Rydberg blockade on an 11-site fragment of the body-centred cubic lattice, at detuning Δ = 1

Among 11 atoms, the blockaded pairs are 1–4, 1–5, 1–6, 2–4, 2–6, 2–7, 3–5, 3–6, 3–8, 4–9, 5–10, 6–9, 6–10, 6–11, 7–9, 7–11, 8–10, 8–11. No such pair may be doubly excited. In units of half the Rabi frequency, H = −Σ σˣᵢ − Δk on the allowed configurations, where k counts excited atoms and Δ = 1. Bound the lowest energy E₀.

Bounds, including those on Hψ/ψ, ⟨k⟩ and the cliques' levels, are rounded outwards (lower ones down, upper ones up). Widths come from the printed bounds.

Keeping the blockade only inside the cliques {1}, {2,6}, {3,8}, {4,9}, {5,10}, {7,11} enlarges the space, which can only lower the energy. Each clique is then a superatom whose drive grows as √size, with lowest level −(1 + √(1 + 4×2))/2 = −2 and −(1 + √(1 + 4×1))/2 > −1.619, so E₀ ≥ −5×2 − 1.619 = −11.619.

Off-diagonal elements are ≤ 0, so E₀ ≥ min Hψ/ψ for any ψ > 0 (Barta). The N(k) configurations with k excitations leave at most F(k) atoms free to be excited. Take ψ = 1.06ᵏ. Then Hψ/ψ (last column) is lowest for an excited set that leaves the most free:
k | N | such a set | its free atoms | F | −k/1.06 − k − 1.06F ≥
0 | 1 | {} | {1…11} | 11 | −11.66
1 | 11 | {1} | {2,3,7…11} | 7 | −9.37
2 | 37 | {2,9} | {1,3,5,8,10,11} | 6 | −10.25
3 | 48 | {1,2,9} | {3,8,10,11} | 4 | −10.08
4 | 26 | {1,2,3,9} | {10,11} | 2 | −9.9
5 | 7 | {1,2,3,9,10} | {11} | 1 | −10.78
6 | 1 | {1,2,3,9,10,11} | {} | 0 | −11.67
So this ψ gives E₀ ≥ −11.67. From above, ψ = 1.9ᵏ weights the rows by N×3.61ᵏ ≈ 1, 39.7, 482, 2258, 4416, 4292, 2213. The unrounded weights give ⟨k⟩ ≥ 4.392, so E₀ ≤ −(1 + 2/1.9)⟨k⟩ ≤ −9.01.

Now let ψ be any function of k. Barta gives E₀ ≥ −10.23 if every ratio r(k) = ψ(k+1)/ψ(k) has F(k)r(k) ≤ 10.23 − k − k/r(k−1). Rounding each down:
  r(0) = 10.23/11 → 0.93
  r(1) = (10.23 − 1 − 1/0.93)/7 → 1.164
  r(2) = (10.23 − 2 − 2/1.164)/6 → 1.085
  r(3) = (10.23 − 3 − 3/1.085)/4 → 1.116
  r(4) = (10.23 − 4 − 4/1.116)/2 → 1.322
  r(5) = (10.23 − 5 − 5/1.322)/1 → 1.447
and finally 10.23 − 6 − 6/1.447 ≈ 0.083 ≥ 0. This is a tridiagonal eigenproblem with squared off-diagonals (k+1)F(k) = 11, 14, 18, 16, 10, 6. Rayleigh's upper bound replaces F(k) by its mean (k+1)N(k+1)/N(k), giving 11, 2²×37/11 ≈ 13.5, 3²×48/37 ≈ 11.7, 4²×26/48 ≈ 8.67, 5²×7/26 ≈ 6.73, 6²×1/7 ≈ 5.14.

Or each excited atom brings its own factor:
atoms | neighbours | factor | true occupation ≈
1, 11 | 1: {4,5,6} | 1.17 | 0.71
2, 3, 9, 10 | 2: {4,6,7} | 1.17 | 0.71
4, 5, 7, 8 | 4: {1,2,9} | 0.82 | 0.002
6 | 6: {1,2,3,9,10,11} | 0.82 | 0.0001
Of the 131 configurations, none is worse than the first of these three:
  {1,2,3,9,10,11} excited, none free: −6 − 6/1.17 ≥ −11.129
  none excited, all free: −6×1.17 − 5×0.82 ≥ −11.120
  {4…8} excited, none free: −5 − 5/0.82 ≥ −11.098
So E₀ ≥ −11.129, against −11.67 with one factor.

Barta's and Rayleigh's bounds, each optimized separately, with parameters counted after symmetry and widths relative to the 3.7335 that driving provably gains below −6:
  ψ(k), from the two tridiagonal eigenvalues (6 parameters): [−10.2224, −9.0781], 31%
  a factor per excited atom (4 parameters): [−11.1188, −9.7318], 37%
  × a function of k (9 parameters): [−10.0373, −9.7325], 8.2%
  × a factor per free atom (13 parameters): [−9.7754, −9.7334], 1.1%
  × second-neighbour pair factors (20 parameters): [−9.7427, −9.7335], 0.25%
  eigenvector (all 131 configurations): [−9.7336, −9.7335]

Elsewhere ψ(k) gives [−2.32, −2.27] at Δ = −4, [−7.02, −6.01] at Δ = 0, [−14.64, −14.00] at Δ = 2 and [−120.30, −120.25] at Δ = 20. For large Δ the ends approach −6Δ − 6/Δ and −6Δ − 5.14/Δ.